Closed-form bounds for a C₁₈H₁₄ hydrocarbon with three hexagons in the Hubbard model

The molecule is C₁₈H₁₄, with the SMILES C=C1C=CC=CC1=CC1=CC2=CC=CC=C2C=C1. Its 18 carbons, numbered in that order, have one π orbital each, and the 20 bonds are 1–2–…–18, 2–7, 9–18 and 11–16. The Hamiltonian is H = −t Σ hᵢⱼ + U Σ nᵢ↑nᵢ↓, where hᵢⱼ = Σσ (c†ᵢσ cⱼσ + h.c.) hops along a bond. Here t = 1 and U = 1, so energies are in units of t.

We bracket E₀, the lowest energy of this finite lattice model with 18 π electrons, from the bond graph and its spectrum. Working figures are rounded, while bounds come from interval arithmetic.

Bounds are rounded outwards (lower ones down, upper ones up), and working figures to the nearest. Gaps and percentages come from the printed bounds, and a percentage after “at least” is rounded down.

The graph is bipartite, with the nine atoms 1, 3, 5, 7, 9, 11, 13, 15 and 17 on one sublattice and nine on the other, so by Lieb's theorem the ground state has spin 0. Its adjacency matrix A has no zero eigenvalues, and the eigenvalues are ±x, where y = x² solves y⁹ − 20y⁸ + 163y⁷ − 705y⁶ + 1770y⁵ − 2645y⁴ + 2301y³ − 1072y² + 216y − 9 = 0. So x = 2.3683, 2.2012, 1.7615, 1.3615, 1.2733, 1.2148, 1, 0.6613 and 0.2346. Dropping the repulsion gives E₀ ≥ −2Σx ≥ −24.153.

At half filling the repulsion equals 0.5Σ(nᵢ − 1)². Give each atom all of its repulsion and half of each hop. Its d neighbours act as one orbital with hopping √d/2, so that star's lowest energy is 0.25 − √(0.0625 + d). With one of degree 1, 12 of degree 2 and five of degree 3, E₀ ≥ −0.7808 − 12×1.1862 − 5×1.5000 = −22.5152.

Langer and Mattis's bound splits H − 4.5 by spin, into two copies of Tσ + 0.25Σsᵢ(nᵢσ − ½), where Tσ is one spin's hopping and sᵢ = 2nᵢ,−σ − 1 = ±1 is conserved. With s the diagonal matrix of those signs, each is at least −½tr√(A² + 0.0625 − 0.25(As + sA)). Changing sign on one sublattice reverses only the last term, so by concavity it can be dropped:
E₀ ≥ 4.5 − tr√(A² + 0.0625) ≈ 4.5 − 2(2.3815 + 2.2154 + 1.7792 + 1.3843 + 1.2976 + 1.2403 + 1.0308 + 0.7070 + 0.3428) = −20.2578, and the certified bound is E₀ ≥ −20.258.

From above, the free determinant has double occupancy 1/4 on each atom, so E₀ ≤ 4.5 − 2Σx ≤ −19.652.

The free determinant Φ can also be mixed with Σ(nᵢ↑ − ½)(nᵢ↓ − ½)Φ. Φ's bond orders pᵢⱼ = (sign A)ᵢⱼ are 0.756 (1–2), 0.481 (2–3), 0.409 (2–7), 0.768 (3–4), 0.550 (4–5), 0.756 (5–6), 0.512 (6–7), 0.675 (7–8), 0.483 (8–9), 0.630 (9–10), 0.528 (9–18), 0.574 (10–11), 0.548 (11–12), 0.509 (11–16), 0.724 (12–13), 0.604 (13–14), 0.716 (14–15), 0.566 (15–16), 0.538 (16–17) and 0.750 (17–18). Before rounding, they have Σp⁴ = 3.305 over all pairs and Σp³ = 4.825 over bonds. By Wick's theorem the new state has norm² v = (18 + 2×3.305)/16 = 1.538, and lies (24.153 + 2×4.825)/(4v) = 5.495 above Φ. This two-state mixture has about −19.653 + 2.7475 − √(2.7475² + v), and gives E₀ ≤ −19.919.

With the two-state mixture, −20.258 ≤ E₀ ≤ −19.919, a gap of 1.7% of that state's binding energy from separate atoms. A matrix-product state of bond dimension 200 reaches −19.975, so at least 16% of that gap is on the upper side. Redoing the closed-form constructions at other U gives:

U | E₀ ≥ | ≤ free determinant | ≤ two-state mixture | gap to the best of these
0.25 | −23.069 | −23.027 | −23.045 | 0.10%
0.5 | −22.064 | −21.902 | −21.972 | 0.42%
2 | −17.281 | −15.152 | −16.107 | 7.3%
3 | −14.940 | −10.652 | −12.530 | 19%
4 | −13.073 | −6.152 | −9.076 | 44%